The cost of spin 35/2 in Dy²⁷⁺

In atomic units and in the continuum, 39 electrons around a fixed charge 66 have H = Σ (pᵢ²/2 − 66/rᵢ) + Σ 1/rᵢⱼ, with 741 pairs. E is the lowest energy, and E′ the lowest with 37 spins up and 2 down (total spin at least 35/2). Bound Δ = E′ − E.

Final and intermediate bounds are rounded outwards (lower ones down, upper ones up), with their coefficients rounded in the safe direction. Percentages come from the printed numbers.

1. Bare shells. Each spin has n² places at −2178/n². Freely filled, the shells hold 2, 8, 18, 11. At spin 35/2 they hold 1, 4, 9, 16, 7 up and 1, 1 down. Without repulsion,
E ≥ −2178·(2 + 8/4 + 18/9 + 11/16) = −116523/8 ≥ −14566,
E′ ≥ −2178·(2 + 5/4 + 9/9 + 16/16 + 7/25) ≥ −12045.

2. Screened shells. Let v = δ/(e^(δr) − 1). Lowering the centrifugal 1/r² to v² + δv makes −66v solvable (Eckart), with levels −(66/n − nδ/2)²/2 for all ℓ < n. Once n²δ ≥ 132 a level counts as 0, which is higher. The two fillings give at least
S = −(66 − δ/2)² − 4(33 − δ)² − 9(22 − 3δ/2)² = −13068 + 924δ − 49δ²/2, if δ ≥ 33/4, which unbinds n = 4 and leaves 11 of the 39 at zero energy;
S′ = −(66 − δ/2)² − (5/2)(33 − δ)² − (9/2)(22 − 3δ/2)² − 8(33/2 − 2δ)² = −22869/2 + 1056δ − 359δ²/8, if δ ≥ 5.28, which unbinds n = 5 and leaves 7 of the 39 at zero energy.
A cloud with potential Q(1/r − v) turns p²/2 − 66/r into Q/66 of the screened operator plus 1 − Q/66 of the bare one, and each is filled separately.

3. Onsager's inequality. The kernel (1 − e^(−μr))/r < 1/r is positive definite, and completing its square about a potential u(r)/r with u(0) = 0 gives Σ 1/rᵢⱼ ≥ Σ u(rᵢ)/rᵢ − ½∫(u′² + u″²/μ²)dr − 39μ/2. For u = Q(1 − rv) the integral term is Q²(δ + δ³/(5μ²))(15 − π²)/36, and (15 − π²)/36 < 1/7. Here and below, the rows show each energy's best Q from a scan of integers, and one other.
Q = 39, μ = 1.6δ: E ≥ (13/22)S − (9/22)·14566 − (1521/7 + 1521/(35·1.6²) + 39·1.6/2)δ ≥ −13681 + 280.5δ − 14.48δ², at least −12323 for δ = 9.7.
Q = 44, μ = 1.8δ: E ≥ (2/3)S − (1/3)·14566 − (1936/7 + 1936/(35·1.8²) + 39·1.8/2)δ ≥ −13568 + 287.2δ − 16.34δ², at least −12307 for δ = 8.8.
Q = 39, μ = 1.6δ: E′ ≥ (13/22)S′ − (9/22)·12045 − (1521/7 + 1521/(35·1.6²) + 39·1.6/2)δ ≥ −11685 + 358.5δ − 26.52δ², at least −10474 for δ = 6.8.
Q = 44, μ = 1.8δ: E′ ≥ (2/3)S′ − (1/3)·12045 − (1936/7 + 1936/(35·1.8²) + 39·1.8/2)δ ≥ −11638 + 375.2δ − 29.92δ², at least −10462 for δ = 6.3.

4. Trial states. For this bound, take the fillings 1s² 2p⁶ 2s² 3d¹⁰ 3s² 3p⁶ 4f¹¹ and 1s² 2p⁴ 2s¹ 3d⁵ 3s¹ 3p³ 4f⁷ 4s¹ 4p³ 4d⁵ 5g⁷, which needn't be the atom's own. Average over determinants and drop exchange. By Newton's theorem each pair repels by at most ⟨1/r⟩ of its later member, so each subshell sees a point charge Z* and can be hydrogenic. Within a nodeless one there is a further factor 1 − C(4n, 2n)/16ⁿ, at most 5/8 for 1s, 0.73 for 2p, 0.78 for 3d, 0.81 for 4f and 0.83 for 5g. Some combination of hydrogenic 3d and 4d is orthogonal to the 3d already chosen, and serves as 4d with energy at most −Z*²/32; likewise for 2s, 3s, 3p, 4s and 4p.
1s²: Z* = 66 − 5/16 = 65.6875, energy −2·65.6875²/2 ≤ −4314
2p⁶: Z* = 66 − 2 − 2.5·0.73 = 62.175, energy −6·62.175²/8 ≤ −2899
2s²: Z* = 66 − 8 − 0.5 = 57.5, energy −2·57.5²/8 ≤ −826
3d¹⁰: Z* = 66 − 10 − 4.5·0.78 = 52.49, energy −10·52.49²/18 ≤ −1530
3s²: Z* = 66 − 20 − 0.5 = 45.5, energy −2·45.5²/18 ≤ −230
3p⁶: Z* = 66 − 22 − 2.5 = 41.5, energy −6·41.5²/18 ≤ −574
4f¹¹: Z* = 66 − 28 − 5·0.81 = 33.95, energy −11·33.95²/32 ≤ −396
The sum gives E ≤ −10769.
1s²: Z* = 66 − 5/16 = 65.6875, energy −2·65.6875²/2 ≤ −4314
2p⁴ (3↑, 1↓): Z* = 66 − 2 − 1.5·0.73 = 62.905, energy −4·62.905²/8 ≤ −1978
2s¹ (1↑, 0↓): Z* = 66 − 6 = 60, energy −60²/8 = −450
3d⁵ (5↑, 0↓): Z* = 66 − 7 − 2·0.78 = 57.44, energy −5·57.44²/18 ≤ −916
3s¹ (1↑, 0↓): Z* = 66 − 12 = 54, energy −54²/18 = −162
3p³ (3↑, 0↓): Z* = 66 − 13 − 1 = 52, energy −3·52²/18 ≤ −450
4f⁷ (7↑, 0↓): Z* = 66 − 16 − 3·0.81 = 47.57, energy −7·47.57²/32 ≤ −495
4s¹ (1↑, 0↓): Z* = 66 − 23 = 43, energy −43²/32 ≤ −57
4p³ (3↑, 0↓): Z* = 66 − 24 − 1 = 41, energy −3·41²/32 ≤ −157
4d⁵ (5↑, 0↓): Z* = 66 − 27 − 2 = 37, energy −5·37²/32 ≤ −213
5g⁷ (7↑, 0↓): Z* = 66 − 32 − 3·0.83 = 31.51, energy −7·31.51²/50 ≤ −139
The sum gives E′ ≤ −9331.

Result: Δ ≥ 10769 − 10462 = 307 and Δ ≤ 12307 − 9331 = 2976. So the ground state of Dy²⁷⁺ has spin at most 33/2. The bare shells alone give Δ ≥ −1276, so the proof needs the screening. The interval from 307 to 2976 is 106% as wide as the bare value of Δ, which step 1 puts at 14566 − 12045 = 2521. A numerical mean field gives −11293 and −9711, so Δ ≈ 1582 (uncertified).

Second case. The cost of spin 33/2 in Rg⁷²⁺. 39 electrons around a fixed charge 111 have H = Σ (pᵢ²/2 − 111/rᵢ) + Σ 1/rᵢⱼ, with 741 pairs. E is the lowest energy, and E′ the lowest with 36 spins up and 3 down (total spin at least 33/2).

1. Bare shells. Each spin has n² places at −12321/(2n²). Freely filled, the shells hold 2, 8, 18, 11. At spin 33/2 they hold 1, 4, 9, 16, 6 up and 1, 2 down. Without repulsion,
E ≥ −(12321/2)·(2 + 8/4 + 18/9 + 11/16) ≥ −41200,
E′ ≥ −(12321/2)·(2 + 6/4 + 9/9 + 16/16 + 6/25) ≥ −35370.

2. Screened shells. The two fillings give at least
S = −(111 − δ/2)² − 4(111/2 − δ)² − 9(37 − 3δ/2)² = −36963 + 1554δ − 49δ²/2, if δ ≥ 111/8, which unbinds n = 4 and leaves 11 of the 39 at zero energy;
S′ = −(111 − δ/2)² − 3(111/2 − δ)² − (9/2)(37 − 3δ/2)² − 8(111/4 − 2δ)² = −135531/4 + 3663δ/2 − 363δ²/8, if δ ≥ 8.88, which unbinds n = 5 and leaves 6 of the 39 at zero energy.

3. Onsager's inequality. The kernel (1 − e^(−μr))/r < 1/r is positive definite, and completing its square about a potential u(r)/r with u(0) = 0 gives Σ 1/rᵢⱼ ≥ Σ u(rᵢ)/rᵢ − ½∫(u′² + u″²/μ²)dr − 39μ/2.
Q = 39, μ = 1.6δ: E ≥ (13/37)S − (24/37)·41200 − (1521/7 + 1521/(35·1.6²) + 39·1.6/2)δ ≥ −39720 + 280.5δ − 8.609δ², at least −37440 for δ = 16.
Q = 43, μ = 1.8δ: E ≥ (43/111)S − (68/111)·41200 − (1849/7 + 1849/(35·1.8²) + 39·1.8/2)δ ≥ −39560 + 286.4δ − 9.491δ², at least −37400 for δ = 15.
Q = 39, μ = 1.6δ: E′ ≥ (13/37)S′ − (24/37)·35370 − (1521/7 + 1521/(35·1.6²) + 39·1.6/2)δ ≥ −34850 + 378.0δ − 15.95δ², at least −32620 for δ = 12.
Q = 42, μ = 1.7δ: E′ ≥ (14/37)S′ − (23/37)·35370 − (1764/7 + 1764/(35·1.7²) + 39·1.7/2)δ ≥ −34810 + 390.4δ − 17.17δ², at least −32600 for δ = 11.

4. Trial states.
1s²: Z* = 111 − 5/16 = 110.6875, energy −2·110.6875²/2 ≤ −12251
2p⁶: Z* = 111 − 2 − 2.5·0.73 = 107.175, energy −6·107.175²/8 ≤ −8614
2s²: Z* = 111 − 8 − 0.5 = 102.5, energy −2·102.5²/8 ≤ −2626
3d¹⁰: Z* = 111 − 10 − 4.5·0.78 = 97.49, energy −10·97.49²/18 ≤ −5280
3s²: Z* = 111 − 20 − 0.5 = 90.5, energy −2·90.5²/18 ≤ −910
3p⁶: Z* = 111 − 22 − 2.5 = 86.5, energy −6·86.5²/18 ≤ −2494
4f¹¹: Z* = 111 − 28 − 5·0.81 = 78.95, energy −11·78.95²/32 ≤ −2142
The sum is −34317, and rounding up, E ≤ −34310.
1s²: Z* = 111 − 5/16 = 110.6875, energy −2·110.6875²/2 ≤ −12251
2p⁵ (3↑, 2↓): Z* = 111 − 2 − 2·0.73 = 107.54, energy −5·107.54²/8 ≤ −7228
2s¹ (1↑, 0↓): Z* = 111 − 7 = 104, energy −104²/8 = −1352
3d⁵ (5↑, 0↓): Z* = 111 − 8 − 2·0.78 = 101.44, energy −5·101.44²/18 ≤ −2858
3s¹ (1↑, 0↓): Z* = 111 − 13 = 98, energy −98²/18 ≤ −533
3p³ (3↑, 0↓): Z* = 111 − 14 − 1 = 96, energy −3·96²/18 = −1536
4f⁷ (7↑, 0↓): Z* = 111 − 17 − 3·0.81 = 91.57, energy −7·91.57²/32 ≤ −1834
4s¹ (1↑, 0↓): Z* = 111 − 24 = 87, energy −87²/32 ≤ −236
4p³ (3↑, 0↓): Z* = 111 − 25 − 1 = 85, energy −3·85²/32 ≤ −677
4d⁵ (5↑, 0↓): Z* = 111 − 28 − 2 = 81, energy −5·81²/32 ≤ −1025
5g⁶ (6↑, 0↓): Z* = 111 − 33 − 2.5·0.83 = 75.925, energy −6·75.925²/50 ≤ −691
The sum is −30221, and rounding up, E′ ≤ −30220.

Result: Δ ≥ 34310 − 32600 = 1710 and Δ ≤ 37400 − 30220 = 7180. So the ground state of Rg⁷²⁺ has spin at most 31/2. The bare shells alone give Δ ≥ −1060, so the proof needs the screening. The interval from 1710 to 7180 is 93.8% as wide as the bare value of Δ, which step 1 puts at 41200 − 35370 = 5830. A numerical mean field gives −35413 and −31009, so Δ ≈ 4404 (uncertified).